Band gap of a local-pseudopotential model of AlP in the strained zincblende structure

The lattice is body-centred tetragonal (I4̄m2), with a = 3.80 Å and c/a = 1.48. In conventional axes, a primitive cell has Al at (0, 0, 0), and P at (0, 1/2, 1/4). Reciprocal vectors G = (h, j, l) have integer entries with h + j + l even, and a position τ has phase G·τ = 2π(hτ₁ + jτ₂ + lτ₃).

In eV, an electron has H = 10.42 |k + G|² + V, where |G|² = h² + j² + (la/c)², with no spin–orbit coupling and no cutoff on G. V(G) is the mean of w exp(−iG·τ) over the two atoms' positions τ. The model's form factors w vanish except at these G and their images under symmetry:

G | G² | w of Al | w of P
(1, 0, 1) | 1.457 | −1.08 | −4.62
(0, 0, 2) | 1.826 | −0.91 | −3.3
(1, 1, 0) | 2 | −0.72 | −2.83
(1, 1, 2) | 3.826 | 0.95 | 0.08
(2, 0, 0) | 4 | 1.01 | 0.22
(1, 0, 3) | 5.109 | 1.3 | 0.84
(2, 1, 1) | 5.457 | 1.27 | 0.9
(2, 0, 2) | 5.826 | 1.19 | 0.9

The lowest four bands Eₙ(k) are filled. Bound the gap Δ = min E₅(k) − max E₄(k) over the whole zone.

Bounds on V, |k| and the bands are rounded outwards (lower ones down, upper ones up), and scaled squared distances up. Unless stated otherwise, percentages and bounds on Δ come from the printed numbers.

Each species' structure factor gives the Fourier coefficients:

G | count | Σ exp(−iG·τ), Al | Σ exp(−iG·τ), P | V(G)
(1, 0, 1) | 8 | 1 | −i | −0.54 + 2.31i
(0, 0, 2) | 2 | 1 | −1 | 1.195
(1, 1, 0) | 4 | 1 | −1 | 1.055
(1, 1, 2) | 8 | 1 | 1 | 0.515
(2, 0, 0) | 4 | 1 | 1 | 0.615
(1, 0, 3) | 8 | 1 | i | 0.65 + 0.42i
(2, 1, 1) | 16 | 1 | i | 0.635 + 0.45i
(2, 0, 2) | 8 | 1 | −1 | 0.145

With their counts, the sizes add up to about 52.0, and subdividing the cell proves V ≥ −19.4. Symmetry and time reversal leave 1/16 of the zone, a polyhedron with 8 corners, among them Γ = (0, 0, 0). There |k| ≤ 0.784, so beyond a cutoff H ≥ d(G) = 10.42(|G| − 0.784)² − 19.4. Once every d exceeds 15, the Ritz matrix minus Σ V|G⟩⟨G|V/(d − 15) over omitted waves (Schur) is a lower matrix, whose levels below 15 eV are lower bounds. Where a coarse search puts the edges, the two matrices give:

waves | next G² | least d | E₄ at Γ | E₅ at (1/2, 1/2, 0)
27 | 5.11 | 3 | ≤ 9.27, no lower bound | ≤ 11.80, no lower bound
61 | 8 | 24 | [8.59, 8.95] | [10.77, 11.28]
145 | 13.11 | 64 | [8.847, 8.866] | [11.146, 11.171]
299 | 21.11 | 132 | [8.85783, 8.85795] | [11.15690, 11.15714]

With 299 waves, the main points of the zone have these levels.

k | levels for V = 0 | lower bands, roughly | E₄ | E₅
Γ | 0, 15.18 (×8) | −4.0, 8.8, 8.9 | [8.85, 8.86] | [12.18, 12.19]
(1/2, 0, 1/2) | 3.79 (×2), 13.31 (×2), 14.21 (×4) | −2.6, 3.2, 7.8 | [8.09, 8.10] | [11.86, 11.87]
(0, 0, 1) | 4.76 (×2), 10.42 (×4) | −2.1, 3.3, 6.7 | [6.71, 6.72] | [11.42, 11.43]
(1/2, 1/2, 0) | 5.21 (×2), 9.97 (×4) | −2.0, 3.5, 6.3 | [6.50, 6.51] | [11.15, 11.16]
(1/2, 1/2, 1/2) | 6.40 (×4), 15.91 (×4) | −1.9, 3.9, 5.3 | [6.01, 6.02] | [13.98, 13.99]
about (0.728, 0, 0) | 5.53 (×3), 11.19 (×2) | −2.1, 3.7, 5.1 | [7.18, 7.19] | [12.19, 12.20]
about (0.728, 0.272, 0) | 6.30 (×4), 15.81 (×2) | −2.0, 3.9, 5.4 | [5.89, 5.90] | [14.13, 14.14]

In between, H(k) − 10.42|k|² is affine in k. So on a tetrahedron, the top Ritz value in the centre's four valence states is convex, and its corner values bound E₄ from above. For E₅, add to the lower matrix a large multiple of the projector on the centre's four lowest states. That has rank four, so the least eigenvalue μ is still at most E₅. For any point c, μ − 10.42|k − c|² is concave in k, so its least value at the corners bounds the whole cell. With rounded entries, twelve tetrahedra give E₅ ≥ 9.47, as the worst cell keeps the better bound that the same test gave on a larger cell, from which it was cut:

corners (worst 6 cells) | μ there | c | 10.42 × squared distance to c | least difference | bound kept from a larger cell
Γ, (1/2, 1/2, 0), (997/2738, 186/1369, 0), (1/4, 1/4, 1/4) | 11.18, 10.03, 12.55, 12.61 | (0.31, 0.31, 0) | 2.01, 0.76, 0.35, 0.38 | 9.17 | 9.47 on Γ, (1/2, 1/2, 0), (997/1369, 372/1369, 0), (1/2, 1/2, 1/2)
(1/4, 1/4, 1/4), (997/1369, 0, 0), (997/1369, 372/1369, 0), (1/2, 1/2, 1/2) | 11.60, 10.79, 13.32, 10.41 | (0.6, 0.27, 0.27) | 1.29, 1.28, 0.52, 0.91 | 9.50 | –
Γ, (0, 0, 1), (372/1369, 0, 1), (372/1369, 372/1369, 1) | 10.90, 10.71, 11.82, 13.96 | (0, 0, 0.52) | 1.29, 1.10, 1.87, 2.64 | 9.61 | –
Γ, (1/2, 186/1369, 1/2), (372/1369, 372/1369, 1), (1/2, 1/2, 1/2) | 10.95, 12.20, 11.68, 12.10 | (0.16, 0.16, 0.39) | 1.26, 1.27, 2.04, 2.47 | 9.63 | –
Γ, (1/2, 186/1369, 1/2), (372/1369, 0, 1), (372/1369, 372/1369, 1) | 10.93, 11.04, 11.52, 13.62 | (0.18, 0.02, 0.41) | 1.15, 1.25, 1.75, 2.41 | 9.77 | –
Γ, (1/2, 0, 1/2), (372/1369, 0, 1), (1/2, 186/1369, 1/2) | 10.97, 11.36, 11.57, 11.55 | (0.12, 0, 0.44) | 1.08, 1.53, 1.74, 1.72 | 9.83 | –

Conversely, E₄ ≥ 8.85783 at Γ and E₅ ≤ 11.15714 at (1/2, 1/2, 0), so Δ ≤ 2.29931. The slack is the distance to that, as a share of its size. Now bisect the worst cell repeatedly, each half keeping its parent's bound if that is better. Here the corner values and distances aren't rounded.

tetrahedra | max E₄ ≤ | min E₅ ≥ | Δ ≥ | slack | time
5 + 5 | 15.48 | 7.27 | −8.21 | 457% | 0.6 s
12 + 12 | 12.59 | 9.47 | −3.12 | 236% | 1.9 s
50 + 50 | 9.92 | 10.57 | 0.65 | 72% | 9.1 s
200 + 200 | 8.946 | 11.156 | 2.210 | 3.9% | 38 s
600 + 200 | 8.8590 | 11.1561 | 2.2971 | 0.096% | 50 s

So 2.2971 ≤ Δ ≤ 2.29931 eV in this model. Before rounding, the cutoff's uncertainty in the two levels behind the upper bound makes up 16% of this interval. Discarding the cells whose bounds rule them out puts the minimum within 0.043 of (1/2, 1/2, 0), up to symmetry. The direct gap at Γ is at least 12.18162 − 8.85795 = 3.32367.

Measured from E₄ at Γ, band 5 at three of these points depends on the six shells with the largest sums of |V(G)|² as follows.

w set to 0 at | (1/2, 0, 1/2) | (0, 0, 1) | (1/2, 1/2, 0)
no shell | [3.00, 3.02] | [2.56, 2.58] | [2.29, 2.31]
G² = 1.457 | [0.02, 0.03] | [−3.78, −3.77] | [−3.94, −3.93]
G² = 1.826 | [1.78, 1.79] | [1.93, 1.94] | [0.78, 0.79]
G² = 2 | [1.81, 1.82] | [0.24, 0.25] | [1.11, 1.12]
G² = 3.826 | [2.21, 2.22] | [2.52, 2.54] | [1.78, 1.79]
G² = 5.109 | [1.64, 1.65] | [1.64, 1.65] | [1.02, 1.03]
G² = 5.457 | [1.47, 1.48] | [0.83, 0.84] | [1.05, 1.06]